A polyomino of 13 squares in the magnetic field B = 1.5

■ · ■ ■
■ ■ ■ ■
■ ■ ■ ■
■ ■ · ·

These unit squares have the origin at the picture's lower left corner. Bound the lowest eigenvalue λ₁ of the continuum (−i∇ − A)², with curl A = B and hard walls.

Bounds, including that on |A|, are rounded outwards (lower ones down, upper ones up). Percentages come from the printed bounds.

The flux is 1.5×13/2π = 3.10 quanta. Take A = B(−0.5y + 1, 0.5x − 1).

hull corner | A/B | squared
(0, 4) | (−1, −1) | 2
(0, 0) | (1, −1) | 2
(2, 0) | (1, 0) | 1
(4, 1) | (0.5, 1) | 1.25
(4, 4) | (−1, 1) | 2

So |A| ≤ 1.42B, and by the triangle inequality no √λₙ moves faster than 1.42 per unit of B. If the bound so carried for level n exceeds Ritz value n − 1, Lehmann–Goerisch restores tight lower bounds below n. Each step thus spends at least one level. At B = 0, where Lehmann–Goerisch starts the chain from Liu's bound on a higher level, 2.2630 ≤ λ₁ ≤ 2.2633. Each row carries one bound to the next field, checks it against the Ritz value below it, and encloses λ₁ there.

at the old B | new B | carried bound | Ritz | λ₁
λ₂₂ ≥ 27.75 | 0.08 | (√27.75 − 0.1136)² ≥ 26.56 | λ₂₁ ≤ 26.37 | 2.263 to 2.265
λ₂₁ ≥ 26.18 | 0.1 | (√26.18 − 0.0284)² ≥ 25.89 | λ₂₀ ≤ 25.76 | 2.264 to 2.265
λ₂₀ ≥ 25.50 | 0.16 | (√25.50 − 0.0852)² ≥ 24.64 | λ₁₉ ≤ 24.41 | 2.266 to 2.267
λ₁₉ ≥ 24.26 | 0.21 | (√24.26 − 0.071)² ≥ 23.56 | λ₁₈ ≤ 23.28 | 2.269 to 2.270
λ₁₈ ≥ 23.10 | 0.25 | (√23.10 − 0.0568)² ≥ 22.55 | λ₁₇ ≤ 22.36 | 2.271 to 2.272
λ₁₇ ≥ 22.18 | 0.4 | (√22.18 − 0.213)² ≥ 20.21 | λ₁₆ ≤ 20.11 | 2.285 to 2.286
λ₁₅ ≥ 19.90 | 0.46 | (√19.90 − 0.0852)² ≥ 19.14 | λ₁₄ ≤ 18.98 | 2.292 to 2.293
λ₁₄ ≥ 18.87 | 0.56 | (√18.87 − 0.142)² ≥ 17.65 | λ₁₃ ≤ 17.52 | 2.306 to 2.307
λ₁₃ ≥ 17.44 | 0.63 | (√17.44 − 0.0994)² ≥ 16.61 | λ₁₂ ≤ 16.50 | 2.318 to 2.319
λ₁₂ ≥ 16.44 | 0.75 | (√16.44 − 0.1704)² ≥ 15.08 | λ₁₁ ≤ 14.98 | 2.341 to 2.342
λ₁₁ ≥ 14.94 | 0.86 | (√14.94 − 0.1562)² ≥ 13.75 | λ₁₀ ≤ 13.70 | 2.365 to 2.366
λ₁₀ ≥ 13.62 | 0.95 | (√13.62 − 0.1278)² ≥ 12.69 | λ₉ ≤ 12.64 | 2.388 to 2.389
λ₉ ≥ 12.52 | 1.04 | (√12.52 − 0.1278)² ≥ 11.63 | λ₈ ≤ 11.57 | 2.412 to 2.413
λ₈ ≥ 11.53 | 1.1 | (√11.53 − 0.0852)² ≥ 10.95 | λ₇ ≤ 10.81 | 2.430 to 2.431
λ₇ ≥ 10.75 | 1.21 | (√10.75 − 0.1562)² ≥ 9.750 | λ₆ ≤ 9.656 | 2.464 to 2.466
λ₆ ≥ 9.567 | 1.37 | (√9.567 − 0.2272)² ≥ 8.213 | λ₅ ≤ 8.152 | 2.520 to 2.521
λ₅ ≥ 8.118 | 1.5 | (√8.118 − 0.1846)² ≥ 7.100 | λ₄ ≤ 6.529 | 2.57073 to 2.57106

After 17 steps with 1476 quintic functions (4.1 s), 2.57073 ≤ λ₁ ≤ 2.57106, a width of 0.11% of the magnetic shift, which is about 2.57106 − 2.2630 = 0.30806. Also 3.547 ≤ λ₂ ≤ 3.548 and 5.382 ≤ λ₃ ≤ 5.384. The Landau bound λ₁ ≥ B reaches 58% of λ₁, and the diamagnetic bound, which is the field-free 2.2630, reaches 88%. Uncertified, the field-free state has the position covariance C ≈ [0.646, 0.205; 0.205, 0.318], so its shift B² det C/tr C ≈ 0.381 in the best linear gauge is 1.24 times the true one.